A one-dimensional complex A₂B with contact forces

The real line holds two bosons A of mass 3 and charge −1 and one particle B of mass 1 and charge 6. H = Σpᵢ²/2mᵢ + Σgᵢⱼδ(xᵢ − xⱼ) over three pairs (ħ = 1), with the charges' products g(AA) = 1 and g(AB) = −6. Is A₂B stable, and where is the bottom E of its spectrum?

Decimal bounds, including those on the margin of stability, are rounded outwards (lower ones down, upper ones up). Percentages come from the printed bounds.

A pair of reduced mass μ has the cusp exp(−κ|x|), with κ = −μg: κ(AA) = −1 × 3/2 = −3/2 and κ(AB) = 6 × 3/4 = 9/2. So AB is bound at −½ × 9/2 × 6 = −27/2.

Hall–Post: the internal kinetic energy is the sum of the pairs' relative ones with weights (mᵢ + mⱼ)/7, and each weight divides that pair's energy. Dropping the AA repulsion leaves E ≥ −2 × (27/2)/(4/7) = −189/4 = −47.2500.

Barta: E is at least the least Hψ/ψ of any positive ψ. The product ψ of the three cusps cancels every δ, and decays in each gap at the rate a = Σκ of the pairs spanning it. With vᵢ = −∂ᵢ ln ψ/mᵢ, the two orderings up to reflection have
ordering | a | v | Hψ/ψ = −Σ½mv² | probability
AAB | 3, 9 | −1, −2, 9 | −3/2 − 6 − 81/2 = −48 | 2/5
ABA | 3, 3 | −1, 0, 1 | −3/2 − 3/2 = −3 | 3/5
The least value, in AAB, proves E ≥ −48. The probabilities go as 1/Πa, halved for ABA with no separate mirror image, and averaging gives E ≤ −21.

The v need not be a gradient. Squaring ∂ᵢ + mᵢvᵢ proves E ≥ −max Σ½mv² whenever the separation speeds of two neighbours, before and after their exchange, add up to at least −2g: −2 for AA and 12 for AB. The optimum rounds to this, with v reversed and negated in mirror images.
ordering | v | Σ½mv²
AAB | −0.69, −1.69, 7.13 | 30.41675
ABA | −3.18, 0, 3.18 | 30.3372
In AAB, for instance, AA has 2 × (−1) = −2 and AB has 8.82 + 3.18 = 12 with ABA. Hence E ≥ −30.41675.

For an upper bound, let the rate in a gap depend freely on the two groups that it separates: a = 5.5 for A–AB and 7.9 for B–A₂.
ordering | probability | v | Σ½mv² | contacts Σga
AAB | 0.5820 | −11/6, −0.8, 7.9 | 37.21 | 5.5 − 47.4 = −41.9
ABA | 0.4180 | −11/6, 0, 11/6 | 10.08 | −33 − 33 = −66
The unrounded entries give E ≤ −26.1041, and sums of 3, 8 and 24 such functions, with identical particles told apart and then symmetrized, give −26.9254, −27.1738 and −27.1993 (0.80 s).

Against E ≤ −27.1993, relative gaps are 74% for Hall–Post, 76% for Barta and 12% for the unrounded v, whose bound is −30.3952 (8 ms). Dropping the AA repulsion lowers that to −32.502. Uncertified, the optimum's multipliers (and the trial state) give probability 0.728 (0.624) to AAB and 0.272 (0.376) to ABA, while ⟨δ⟩ is 1.50 (2.86) for AA and 5.19 (4.77) for AB.

Thresholds are −27/2 for A + AB and 0 for B + A₂. So A₂B is stable, by at least 13.6993 and at most 16.8952, against A + AB.